Is there a bond in the 12oσ state of NH⁷⁺?

An electron in ℝ³ has H = −½Δ − 7/r_A − 1/r_B in atomic units, with A and B fixed R apart. In ξ = (r_A+r_B)/R and η = (r_B−r_A)/R, the level that becomes 12o in the united atom, 12oσ, has axial angular momentum m = 0, no node in ξ and 11 nodes in η. With its energy E(R), does W = E + 7/R have a well, or dip under its limit at infinite R?

Bounds are rounded outwards (lower ones down, upper ones up), with the well's depth rounded down and distances after "good to" up. The percentage comes from the printed numbers.

The levels 1sσ, 2pσ, … differ only in η nodes and never cross. At large R the first 11 go to A's n = 1 to 10 and B's n = 1, so 12oσ ends at −49/242 on A, with n = 11 and parabolic numbers n₁ = 0, n₂ = 10. There W ≈ −0.2025 + 6/R − 165/(7R²) − 592.7/R³ (uncertified), which repels at long range through the charges 1 and 6 of the fragments.

With E = −2p²/R², 2r_Ar_B(H−E) is the sum of X = −∂(ξ²−1)∂ + p²(ξ²−1) − 8Rξ on ξ > 1 and Y = −∂(1−η²)∂ + p²(1−η²) − 6Rη on |η| < 1. X's lowest eigenvalue α and Y's twelfth β grow with p and cancel at the level, so 12oσ lies above a trial energy exactly when α + β > 0 there. On Laguerre and Legendre series, X and Y are diagonal plus a sum of squares. Dropping the squares beyond a cut gives exact floors under α and β, and zeroing the coefficients beyond it gives ceilings.
An uncertified scan of the curve suggests three distances, and their energies the trial value W = −0.133, where p² = 3.5R + 0.0665R²:
R = 40, p² ≈ 246.40: α ≥ −300 and β ≥ 307, so α + β ≥ 7.
R = 50, p² ≈ 341.25: α ≤ −374.6 and β ≤ 374.0, so α + β ≤ −0.6.
R = 60, p² ≈ 449.40: α ≥ −449.6 and β ≥ 450.2, so α + β ≥ 0.6.
So W is under −0.133 at 50 but above it at 40 and 60, and has a minimum between. Shorter cuts at N Laguerre and L Legendre terms show how many that takes:
N | L | W(40) ≥ | W(50) ≤ | W(60) ≥ | well? | time
2 | 17 | −0.5022 | −0.0809 | −2.6227 | undecided | 20 ms
2 | 19 | −0.3294 | −0.0946 | −1.1304 | undecided | 20 ms
2 | 21 | −0.1824 | −0.1073 | −0.7533 | undecided | 20 ms
2 | 24 | −0.1524 | −0.1259 | −0.3847 | undecided | 20 ms
3 | 27 | −0.1215 | −0.1347 | −0.1591 | undecided | 20 ms
3 | 30 | −0.1213 | −0.1347 | −0.1317 | yes | 20 ms

Closer triples narrow it. W(48) is at least 0.0029 under W(46) and 0.00024 under W(50). W(48.6) is at least 1.0×10⁻⁵ under W(48.4) and 3.0×10⁻⁵ under W(48.8). W(48.54) is at least 2.1×10⁻⁷ under W(48.52) and 2.6×10⁻⁷ under W(48.56). So a minimum lies within 0.02 of 48.54, where W ≤ −0.13523.

Here are more enclosures along 12oσ. The kinetic energy T, and W's slope, which the virial theorem gives as −(W+T)/R from unrounded values, are uncertified.
R | E | W + 49/242 | T | slope
29 | [−0.3011, −0.3010] | [0.1427, 0.1429] | 0.388 | −0.011
39 | [−0.2981, −0.2980] | [0.0838, 0.0840] | 0.216 | −0.0025
48 | [−0.2809, −0.2808] | [0.0674, 0.0676] | 0.180 | −0.00093
61 | [−0.2460, −0.2459] | [0.0712, 0.0714] | 0.118 | 0.00022
75.1 | [−0.2223, −0.2222] | [0.0733, 0.0735] | 0.192 | −0.00084
120 | [−0.2129, −0.2128] | [0.0479, 0.0481] | 0.200 | −0.00038

To cover the gaps between these points, note that the product RE falls as R grows, with slope −T. So a floor under E at R keeps W ≥ −0.14 inwards as far as (RE + 7)/(−0.14):
E(75.1) ≥ −0.223 gives RW ≥ −9.7473, good to 69.7.
E(69.7) ≥ −0.231 gives RW ≥ −9.1007, good to 65.1.
E(65.1) ≥ −0.238 gives RW ≥ −8.4938, good to 60.7.
E(60.7) ≥ −0.2467 gives RW ≥ −7.97469, good to 57.
E(57) ≥ −0.2551 gives RW ≥ −7.5407, good to 53.9.
E(53.9) ≥ −0.2631 gives RW ≥ −7.18109, good to 51.3.
E(51.3) ≥ −0.2707 gives RW ≥ −6.88691, good to 49.2.
E(49.2) ≥ −0.2774 gives RW ≥ −6.64808, good to 47.5.
E(47.5) ≥ −0.2818 gives RW ≥ −6.3855, good to 45.7.
E(45.7) ≥ −0.2847 gives RW ≥ −6.01079, good to 43.
E(43) ≥ −0.29 gives RW ≥ −5.47, good to 39.1.
E(39.1) ≥ −0.298 gives RW ≥ −4.6518, good to 33.3.
E(33.3) ≥ −0.307 gives RW ≥ −3.2231, good to 24.
E(24) ≥ −0.275 gives RW ≥ 0.4, good to 0.
That is 14 steps. W ≥ −0.1363 takes 27 steps (0.4 s). W ≥ −0.1354 takes 51 steps (0.9 s).

So the least W for R ≤ 75.1 is in [−0.1354, −0.13523], a gap of 2.7% of the depth 0.00622 that comes next. Leaving the well outwards costs at least 0.00622 hartree, as W(75.1) ≥ −0.12901. Its bottom is at least 0.067 above −49/242, so this well is only metastable.